Ising chain, with J₁, J₂, J₄, K and h

An infinite chain has spins σ = ±1. The energy is the sum over i of w = J₁σᵢ₋₁σᵢ + J₂σᵢ₋₂σᵢ + J₄σᵢ₋₄σᵢ + Kσᵢ₋₃σᵢ₋₁σᵢ − hσᵢ. Bound the least energy per site, E₀, over all sequences, for (J₁, J₂, J₄, K, h) = (−6, 4, 6, −6, 1), (1, −2, 2, 2, 4) and (−6, 6, 1, 2, 1).

A sequence is a walk v → v′ on 16 states, the last four symbols, and w(x) is the cost of appending x. For any function u, u(v′) − u(v) telescopes, so E₀ ≥ min [w + u(v′) − u(v)] over all steps. Any cycle's mean cost is an upper bound, and the best u reaches the minimum mean cycle.

For (−6, 4, 6, −6, 1), no step is cheaper than appending + to −+−+, so E₀ ≥ −6 − 4 − 6 − 6 − 1 = −23.

v | w(+) | w(−)
++++ | −3 | 3
+++− | 21 | −21
++−+ | −11 | 11
++−− | 13 | −13
+−++ | 9 | −9
+−+− | 9 | −9
+−−+ | 1 | −1
+−−− | 1 | −1
−+++ | −15 | 15
−++− | 9 | −9
−+−+ | −23 | 23
−+−− | 1 | −1
−−++ | −3 | 3
−−+− | −3 | 3
−−−+ | −11 | 11
−−−− | −11 | 11

Write the state as abde. A linear program finds the best polynomial u of each degree.
Karp's algorithm finds the cycle (++++−−−−), which gives E₀ ≤ −9. Gaps are relative to the full range of the energy per site, from the minimum to the maximum mean cycle, 25.
Degree 1, 4 coefficients: u = (12a − 5d − 5e)/2 gives E₀ ≥ −16, a gap of 28%.
Degree 2, 10 coefficients: u = (7a − 5b − 5d − 5e − 4ad − 4be)/2 gives E₀ ≥ −12, a gap of 12%.
Degree 3, 14 coefficients: u = (3a − b − d − e − ad + 2bd − 3be + 8de − 4abd + 8abe)/2 gives E₀ ≥ −9. Then no excess Δ = w + u(v′) − u(v) + 9 is negative:

v | u | Δ(+) | Δ(−)
++++ | 5 | 6 | 0
+++− | −7 | 38 | 0
++−+ | 1 | 0 | 20
++−− | 5 | 12 | 0
+−++ | 3 | 14 | 0
+−+− | 1 | 2 | 4
+−−+ | −5 | 20 | 0
+−−− | 9 | 4 | 0
−+++ | −1 | 0 | 18
−++− | 3 | 16 | 2
−+−+ | −15 | 4 | 48
−+−− | 5 | 0 | 12
−−++ | 5 | 0 | 10
−−+− | −13 | 4 | 30
−−−+ | 3 | 0 | 4
−−−− | 1 | 0 | 20

Δ vanishes along −−−− → −−−+ → −−++ → −+++ → ++++ → +++− → ++−− → +−−− → −−−−, which repeats (++++−−−−), so E₀ = (J₁ − 2J₄)/2 = −9. No other cycle ties. A cheapest fault, …(++++−−−−) ++++−−−++++−−−− (++++−−−−)…, pays 4 on +−−− → −−−+. Now vary K alone. As E₀ is concave, certificates at the crossings and limits (not shown) prove the whole table.

a ground state | E₀ | range
(++−−−+−) | (7K − 3)/7 | K ≤ −65/7
(++−−−−+−) | (3K − 11)/4 | −65/7 ≤ K ≤ −25/3
(++++−−−−) | −9 | −25/3 ≤ K ≤ 23/3
(++++−+−−) | (−13 − 3K)/4 | 23/3 ≤ K ≤ 71/7
(+++−+−−) | (−5 − 7K)/7 | K ≥ 71/7

For (1, −2, 2, 2, 4), no step is cheaper than appending + to −++−, so E₀ ≥ −1 − 2 − 2 − 2 − 4 = −11.

v | w(+) | w(−)
++++ | −1 | 1
+++− | −7 | 7
++−+ | 3 | −3
++−− | −3 | 3
+−++ | −5 | 5
+−+− | −3 | 3
+−−+ | −1 | 1
+−−− | 1 | −1
−+++ | −5 | 5
−++− | −11 | 11
−+−+ | −1 | 1
−+−− | −7 | 7
−−++ | −9 | 9
−−+− | −7 | 7
−−−+ | −5 | 5
−−−− | −3 | 3

Karp's algorithm finds the cycle (++++−+−−), which gives E₀ ≤ −7/2. Gaps are relative to the full range, 17/2.
Degree 1, 4 coefficients: u = (6a + 4b − d)/3 gives E₀ ≥ −19/3, a gap of 33%.
Degree 2, 10 coefficients: u = (2a + b + d + 2e − ae + 4be)/2 gives E₀ ≥ −4, a gap of 5.9%.
Degree 3, 14 coefficients: u = (9a + 6b + 7d + 13e − 5ab + 5ad − bd + 14be − 4de + 2abd − 5ade)/8 gives E₀ ≥ −7/2. Then no excess Δ = w + u(v′) − u(v) + 7/2 is negative:

v | u | Δ(+) | Δ(−)
++++ | 41/8 | 5/2 | 0
+++− | 5/8 | 0 | 5
++−+ | 33/8 | 7/2 | 0
++−− | −39/8 | 6 | 10
+−++ | 9/8 | 1 | 4
+−+− | 29/8 | 1/2 | 0
+−−+ | 5/8 | 0 | 2
+−−− | −11/8 | 5/2 | 1
−+++ | 29/8 | 0 | 11/2
−++− | −27/8 | 0 | 13
−+−+ | 29/8 | 0 | 9/2
−+−− | −23/8 | 0 | 12
−−++ | −15/8 | 0 | 11
−−+− | −15/8 | 2 | 19/2
−−−+ | −27/8 | 0 | 10
−−−− | −23/8 | 0 | 13/2

Δ vanishes along −+−− → +−−+ → −−++ → −+++ → ++++ → +++− → ++−+ → +−+− → −+−−, which repeats (++++−+−−), so E₀ = (−2J₄ − 3K − h)/4 = −7/2. No other cycle ties. A cheapest fault, …(++++−+−−) ++++−+−++++−+−− (++++−+−−)…, pays 1/2 on +−+− → −+−+ and 1 on +−++ → −+++, or 3/2 in all. Now vary h ≥ 0 alone.

a ground state | E₀ | range
(+−+−−) | (h − 13)/5 | 0 ≤ h ≤ 2/9
(++++−+−−) | (−10 − h)/4 | 2/9 ≤ h ≤ 26/5
(++++−+−) | (−11 − 3h)/7 | 26/5 ≤ h ≤ 8
(+) | 3 − h | h ≥ 8

For (−6, 6, 1, 2, 1), no step is cheaper than appending + to −−−+, so E₀ ≥ −6 − 6 − 1 − 2 − 1 = −16.

v | w(+) | w(−)
++++ | 2 | −2
+++− | 10 | −10
++−+ | −10 | 10
++−− | −2 | 2
+−++ | −2 | 2
+−+− | 14 | −14
+−−+ | −14 | 14
+−−− | 2 | −2
−+++ | 0 | 0
−++− | 8 | −8
−+−+ | −12 | 12
−+−− | −4 | 4
−−++ | −4 | 4
−−+− | 12 | −12
−−−+ | −16 | 16
−−−− | 0 | 0

Karp's algorithm finds the cycle (+++−−), which gives E₀ ≤ −6. Gaps are relative to the full range, 19.
Degree 1, 4 coefficients: u = (4b + 3d)/2 gives E₀ ≥ −13, a gap of 37%.
Degree 2, 10 coefficients: u = (2b + 3d + 3e − 2ad − 4be + 5de)/2 gives E₀ ≥ −6. Then no excess Δ = w + u(v′) − u(v) + 6 is negative:

v | u | Δ(+) | Δ(−)
++++ | 7/2 | 8 | 0
+++− | −1/2 | 14 | 0
++−+ | −5/2 | 4 | 12
++−− | 7/2 | 0 | 2
+−++ | 11/2 | 4 | 4
+−+− | −13/2 | 22 | 0
+−−+ | −1/2 | 0 | 16
+−−− | −5/2 | 8 | 2
−+++ | 11/2 | 4 | 0
−++− | 3/2 | 10 | 0
−+−+ | −9/2 | 4 | 16
−+−− | 3/2 | 0 | 6
−−++ | 15/2 | 0 | 4
−−+− | −9/2 | 18 | 0
−−−+ | −5/2 | 0 | 20
−−−− | −9/2 | 8 | 6

Δ vanishes along ++−− → +−−+ → −−++ → −+++ → +++− → ++−−, which repeats (+++−−), so E₀ = (J₁ − 3J₂ + J₄ − 3K − h)/5 = −6. No other cycle ties. A cheapest fault, …(+++−−) ++−− (+++−−)…, pays 4 on −−++ → −++−. Now vary K alone.

a ground state | E₀ | range
(+) | K | K ≤ −11
(++−−−) | (3K − 22)/5 | −11 ≤ K ≤ −1
(++−−) | −5 | −1 ≤ K ≤ 1/3
(+++−−) | (−24 − 3K)/5 | 1/3 ≤ K ≤ 79/7
(+++−+−−) | (−2 − 7K)/7 | K ≥ 79/7